Two qubits with ZZ coupling, and one mode with transverse coupling

With Pauli matrices X, Y, Z and an untruncated oscillator a, in units of a's quantum,
H = 0.25Z₁ + 0.5Z₂ − 0.25Z₁Z₂ + a†a + 0.4X₂(a + a†).
Bound the ground energy E from below, by sums of squares and by constraints on the ground state's moments.

Bounds are rounded outwards (lower ones down, upper ones up). Gaps and percentages come from the printed numbers, unless stated otherwise.

H is real and commutes with Z₁ and Z₂(−1)^(a†a). A Ritz state with up to 6 quanta gives E ≤ −1.06658027, which is S ≈ 0.0666 below the uncoupled level at −1.000. Dropping the square A†A with A = 0.4X₂ + a leaves −0.16 + 0.25Z₁ + 0.5Z₂ − 0.25Z₁Z₂, so E ≥ −1.1600, a gap of 1.4 S.

Any other squares A†A may be dropped too, if what remains acts on the qubits alone. Letting A combine a, a† and qubit operators of the same symmetry gives −1.0689, closing 98% of that gap. Further terms in A, the best pair first, with the runners-up in brackets:
Z₂a and Z₂a†: −1.066662, 99.9% closed (in their place, the pair with Z₁Z₂a would reach about −1.066662 and that with Z₁a −1.068850).

Pruned and rounded, such a certificate is H = R + Σ Qᵢⱼvᵢ†vⱼ, with Q positive semidefinite and given by its lower triangle:
v = (X₂, iY₂, a, a†),
Q = [0.428; −0.375, 0.354; 0.286, −0.114, 0.961; 0.114, −0.114, 0, 0.039].
Expanding reproduces H's terms with oscillators, here up to adjoints:
X₂a: 0.286 + 0.114 = 0.4
a†a: 0.961 + 0.039 = 1
iY₂a: 0.114 − 0.114 = 0
What remains is R = −0.821 + 0.25(Z₁ − Z₂) − 0.25Z₁Z₂, whose lowest eigenvalue gives E ≥ −1.071. This short version closes 95% of the first gap.

Allowing every A that is linear in the oscillator is the same as minimizing ⟨H⟩ over moments of degree 2 with all ⟨A†A⟩ ≥ 0, and gives −1.066662. An eigenstate also has ⟨[H, O]⟩ = 0, which that optimum violates. Of the most violated cases, these four gain most, with shares from unrounded bounds:
[H, Z₁X₂a] = −0.4Z₁ − 0.5iY₂a − Z₁X₂a + iZ₁Y₂a has the mean −8.5e-4. Imposed alone, it closes under 1% of what is left.
[H, X₂a] = −0.4 − X₂a + iY₂a − 0.5iZ₁Y₂a has the mean 8.5e-4. Imposed alone, it closes under 1% of what is left.
[H, iY₂a] = −0.4Z₂ + X₂a − iY₂a − 0.5Z₁X₂a − 0.8(Z₂a² + Z₂a†a) has the mean 9.0e-4. Imposed alone, it closes under 1% of what is left.
[H, iZ₁Y₂a] = −0.4Z₁Z₂ − 0.5X₂a + Z₁X₂a − iZ₁Y₂a − 0.8(Z₁Z₂a² + Z₁Z₂a†a) has the mean −9.0e-4. Imposed alone, it closes under 1% of what is left.
A ground state has ⟨O†[H, O]⟩ ≥ 0 as well, since O cannot lower its energy. One case limits the fourth moment:
O = a²: ⟨0.8X₂a†²a + 2a†²a²⟩ ≤ 0.

In the table O runs over the products whose commutator fits the degree, and ⟨Oᵢ†[H, Oⱼ]⟩ is a positive matrix.
constraints | moments | lower bound | gap/S | time
degree 2: squares | 15 | −1.066662 | 0.0012 | 10 ms
and [H, O] | 15 | −1.066633 | 7.9e-4 | 20 ms
and O†[H, O] | 15 | −1.066633 | 7.9e-4 | 40 ms
degree 4: squares alone | 35 | −1.066662 | 0.0012 | 30 ms
and O†[H, O] for O = a² | 35 | −1.06658035 | 1.2e-6 | 30 ms
and [H, O] | 35 | −1.06658032 | 7.5e-7 | 30 ms
and O†[H, O] | 35 | −1.06658028* | 1.5e-7 | 60 ms
*Proved, but the solver was too inaccurate to tell whether these constraints give more.
Squares of degree 4 alone gain nothing, as their quartic terms cannot cancel. The solver's residuals are bounded with the ground state's ‖aᵏψ‖ ≤ 0.4ᵏ, which follows from taking those powers for O. Maximizing ⟨H⟩ under the last row's constraints gives E ≤ −1.0665802 with no trial state.

With ⟨H⟩ held below the Ritz bound, the sixth row encloses these moments of the equal mixture of ground states:
moment | first row's optimum (uncertified) | proved
⟨Z₁⟩ | −1.000 | [−1.0000, −0.9999]
⟨Z₂⟩ | −0.946 | [−0.9461, −0.9460]
⟨Z₁Z₂⟩ | 0.946 | [0.9460, 0.9461]
⟨X₂a⟩ | −0.174 | [−0.1733, −0.1732]
⟨a²⟩ | 0.070 | [0.0692, 0.0693]
⟨a†a⟩ | 0.032 | [0.0315, 0.0316]